Lower bounds from smaller clusters, for a negative biexciton with hole mass 1 and electron masses 10, 5 and 5 in a plane

Five point charges move in a continuous plane, with H = Σ pᵢ²/2mᵢ + Σᵢ<ⱼ qᵢqⱼ/rᵢⱼ and ħ = 1. Particles 1 to 5 have charges −1, −1, −1, +1, +1 and masses 10, 5, 5, 1, 1. E is the bottom of the spectrum, at zero total momentum, with identical particles symmetric in space. Labels such as 14 name groups of particles. Bound E by splitting H.

Bounds are rounded outwards (lower ones down, upper ones up). Gaps, and percentages of them, come from the printed numbers.

If H is split into pieces, E is at least the sum of their ground energies. An attraction −g/r with kinetic energy νk²/2, where the momentum k is conjugate to the separation, has the ground energy −2g²/ν. An isolated pair has ν = 1/mᵢ + 1/mⱼ:
attracting pairs | g | ν | energy alone
14, 15 | 1 | 1.1 | −20/11
24, 25, 34, 35 | 1 | 1.2 | −5/3

Drop the repulsions (12, 13, 23, 45) and divide each particle's kinetic energy equally among its attractions. Rounded down, the pairs get ν₁₄ = ν₁₅ = 0.3833; ν₂₄ = ν₂₅ = ν₃₄ = ν₃₅ = 13/30, so E ≥ −2[2 × 1/0.3833 + 4 × 1/(13/30)] ≥ −28.898. Better, particle 1 gives 0.5 to 14 and 0.5 to 15; 2 gives 0.5 to 24 and 0.5 to 25; 3 gives 0.5 to 34 and 0.5 to 35; 4 gives 0.36 to 14, 0.32 to 24 and 0.32 to 34; 5 gives 0.36 to 15, 0.32 to 25 and 0.32 to 35. Then ν₁₄ = ν₁₅ = 0.41; ν₂₄ = ν₂₅ = ν₃₄ = ν₃₅ = 0.42, and E ≥ −2[2 × 1/0.41 + 4 × 1/0.42] ≥ −28.804.

At zero total momentum p₁ can be eliminated, and any combination Σcₙpₙ with cⱼ − cᵢ = 1 (and c₁ = 0) is conjugate to the separation of i and j. A semidefinite program picks
k₁₄ = 0.31p₂ + 0.31p₃ + p₄ + 0.206p₅, ν₁₄ = 0.59
k₁₅ = 0.31p₂ + 0.31p₃ + 0.206p₄ + p₅, ν₁₅ = 0.59
k₂₄ = −0.385p₂ + 0.014p₃ + 0.615p₄ − 0.093p₅, ν₂₄ = 0.625
k₂₅ = −0.385p₂ + 0.014p₃ − 0.093p₄ + 0.615p₅, ν₂₅ = 0.625
k₃₄ = 0.014p₂ − 0.385p₃ + 0.615p₄ − 0.093p₅, ν₃₄ = 0.625
k₃₅ = 0.014p₂ − 0.385p₃ − 0.093p₄ + 0.615p₅, ν₃₅ = 0.625
To three decimals, Σνk² is 0.299p₂² + 0.299p₃² + 1.099p₄² + 1.099p₅² + 0.2p₂·p₃ + 0.199p₂·p₄ + 0.199p₂·p₅ + 0.199p₃·p₄ + 0.199p₃·p₅ + 0.2p₄·p₅, and twice the kinetic energy is 0.3p₂² + 0.3p₃² + 1.1p₄² + 1.1p₅² + 0.2p₂·p₃ + 0.2p₂·p₄ + 0.2p₂·p₅ + 0.2p₃·p₄ + 0.2p₃·p₅ + 0.2p₄·p₅. Unrounded, the latter minus the former is positive semidefinite. So E ≥ −2[2 × 1/0.59 + 4 × 1/0.625] ≥ −19.580.

A triple can also keep part of a repulsion. Each takes a positive part of the kinetic form, which fixes its three ν (rounded here, with their shares of the isolated values; the rest of each is spent in triples that lack that pair). Its energy is at least inf (hφ)/φ for its Hamiltonian h and any φ > 0 (Barta). Here log φ is a polynomial of 255 terms in compactified distances, and Bernstein expansions verify the infimum. With optimized shares:
145: potential −0.27/r₁₄ − 0.27/r₁₅ + 0.36/r₄₅, with ν₁₄ = 0.2004 (18%), ν₁₅ = 0.2004 (18%), ν₄₅ = 0.0536 (2.7%). Its pair 14 alone would have −0.7275, and the triple is above −0.7368.
245 (and likewise 345): potential −0.23/r₂₄ − 0.23/r₂₅ + 0.32/r₄₅, with ν₂₄ = 0.1925 (16%), ν₂₅ = 0.1925 (16%), ν₄₅ = 0.0235 (1.2%). Its pair 24 alone would have −0.5496, and the triple is above −0.5550.
124 (and likewise 125, 134, 135): potential −0.365/r₁₄ − 0.41/r₂₄ + 0.5/r₁₂, with ν₁₄ = 0.3327 (30%), ν₂₄ = 0.3938 (33%), ν₁₂ = 0.0165 (5.5%). Its pair 24 alone would have −0.8537, and the triple is above −0.9099.
234 (and likewise 235): potential −0.36/r₂₄ − 0.36/r₃₄ + 0.5/r₂₃, with ν₂₄ = 0.3314 (28%), ν₃₄ = 0.3314 (28%), ν₂₃ = 0.0179 (4.5%). Its pair 24 alone would have −0.7821, and the triple is above −0.8072.
So E ≥ −0.7368 − 2 × 0.5550 − 4 × 0.9099 − 2 × 0.8072 ≥ −7.101.

From above, 300 correlated Gaussians give E ≤ −4.538, in ball arithmetic. Relative to that energy:
pieces | E ≥ | gap | seconds
pairs, equal shares | −28.898 | 537% | –
pairs, tuned shares | −28.804 | 535% | –
pairs, mixed momenta | −19.580 | 331% | 0.02
triples | −7.101 | 56% | 110
Thus −7.101 ≤ E ≤ −4.538, from the row for triples. Triples close 83% of the gap that pairs leave.

The rest is uncertified. The triples' own trial energies add up to −7.041, so up to about 2.3% of their gap comes from bounding them, and the rest from the splitting. With the repulsions dropped, the best triples would give about −18.4. In the Gaussian state the repulsion is 2.90 (12, 13), 1.31 (23) and 1.67 (45), or 39% of the pairs' gap of 15.042. Each triple's mean in that state exceeds its bound. The last column is the loss, relative to |E|, of the best splitting without that triple and its copies.
triple | mean | excess, over all copies | loss without it
145 | −0.4132 | 0.3236 | 5.5%
245 (×2) | −0.2386 | 0.6328 | 15%
124 (×4) | −0.6435 | 1.0656 | 93%
234 (×2) | −0.5368 | 0.5408 | 34%

The relaxations' optimal ⟨1/r⟩, beside the Gaussian state's:
pairs | coupling | pairs' optimum | triples' optimum | Gaussians
12, 13 | +1 | dropped | 1.3 | 1.45
14, 15 | −1 | 6.78 | 3.3 | 2.72
23 | +1 | dropped | 1.2 | 1.31
24, 25, 34, 35 | −1 | 6.40 | 3.0 | 2.38
45 | +1 | dropped | 0.94 | 1.67